Slowest relaxation of a stirred mixture of 4 species

N particles react by
2A ⇌ A + C, k = 1 forward, 3 back
2A ⇌ 2C, k = 1 forward, 9 back
A + B ⇌ 2B, k = 1 forward, 1 back
A + B ⇌ B + D, k = 1 forward, 1 back
A + C ⇌ 2B, k = 3 forward, 1 back
A + C ⇌ 2C, k = 1 forward, 3 back
A + C ⇌ 2D, k = 6 forward, 2 back
at rates k·nn′/N, or k·n(n − 1)/N for like reactants. Bound the master equation's least nonzero decay rate Δ, over all compositions, as N → ∞.

All bounds are rounded outwards (lower ones down, upper ones up). The percentage width comes from the printed bounds.

Write dp/dt = −Hp/N. Detailed balance holds at A:B:C:D = 3:3:1:3, so H is similar to a sum of positive terms hᵢⱼ, one for each pair of particles. Two particles: H = [[4,0,−3,0,0,−18,0], [0,2,0,−2,−1,0,0], [−2,0,13,−2,0,−6,−4], [0,−1,−3,4,0,0,0], [0,−1,0,0,1,0,0], [−2,0,−1,0,0,24,0], [0,0,−6,0,0,0,4]] on AA,AB,AC,BB,BD,CC,DD; and H = 0 on any other pair. So a pair term has norm at most 25.923.

Upper bounds. The fractions obey a′ = −3a² − 2ab − 7ac + 2b² + bd + 21c² + 2d², b′ = ab + 6ac − 3b², c′ = 3a² − 11ac + b² − 21c² + 2d², d′ = ab + 12ac − bd − 4d². Near an equilibrium, linear observables are eigenfunctions up to an error of order 1/√N, so each nonzero eigenvalue x of the linearized dynamics is at least Δ. Its matrix is minus the Jacobian. For example, by composition A:B:C:D,
3:3:1:3 has [[31,−9,−21,−15], [−9,15,−18,0], [−7,−6,75,−12], [−15,0,−36,27]]/10, x(2x − 9)(50x² − 515x + 777) = 0, so Δ ≤ 1.8361.

Lower bounds. H² sums products of pair terms that coincide (≥ 0), share one particle (T) or are disjoint (R ≥ 0). If T + tR ≥ κH for n particles and some fixed t, averaging over the n-subsets of N particles gives T + tR(n − 3)/(N − 3) ≥ κH(N − 2)/(n − 2). For large N the left side is at most H², so Δ ≥ κ/(n − 2).

Lower bounds on Δ as n grows. Knabe's version uses only the n-particle gap ε and the pair term's norm, and the other columns are κ/(n − 2):
n | largest matrix | gap ε of H ≥ | Knabe (ε − 25.923)/(n − 2) | t = 0 | t = 1 | t = 100 | seconds
3 | 20 | 0.5735 | none | fails (≈ −8.2) | fails (≈ −8.2) | fails (≈ −8.2) | 0.02
4 | 35 | 1.505 | none | fails (≈ −2.9) | fails (≈ −2.4) | fails (≈ −1.7) | 0.03
5 | 56 | 2.74 | none | fails (≈ −1.4) | fails (≈ −0.27) | 1.801 | 0.03
7 | 120 | 6.14 | none | fails (≈ −0.31) | 0.597 | 1.823 | 0.06
10 | 286 | 12.98 | none | 0.0159 | 1.25 | 1.8292 | 0.4

So 1.8292 ≤ Δ ≤ 1.8361, a width of 0.38% of the upper bound. A worst state (uncertified) at n = 10, t = 100 has mean composition 28:33:9:30%, against 30:30:10:30% for the best equilibrium above.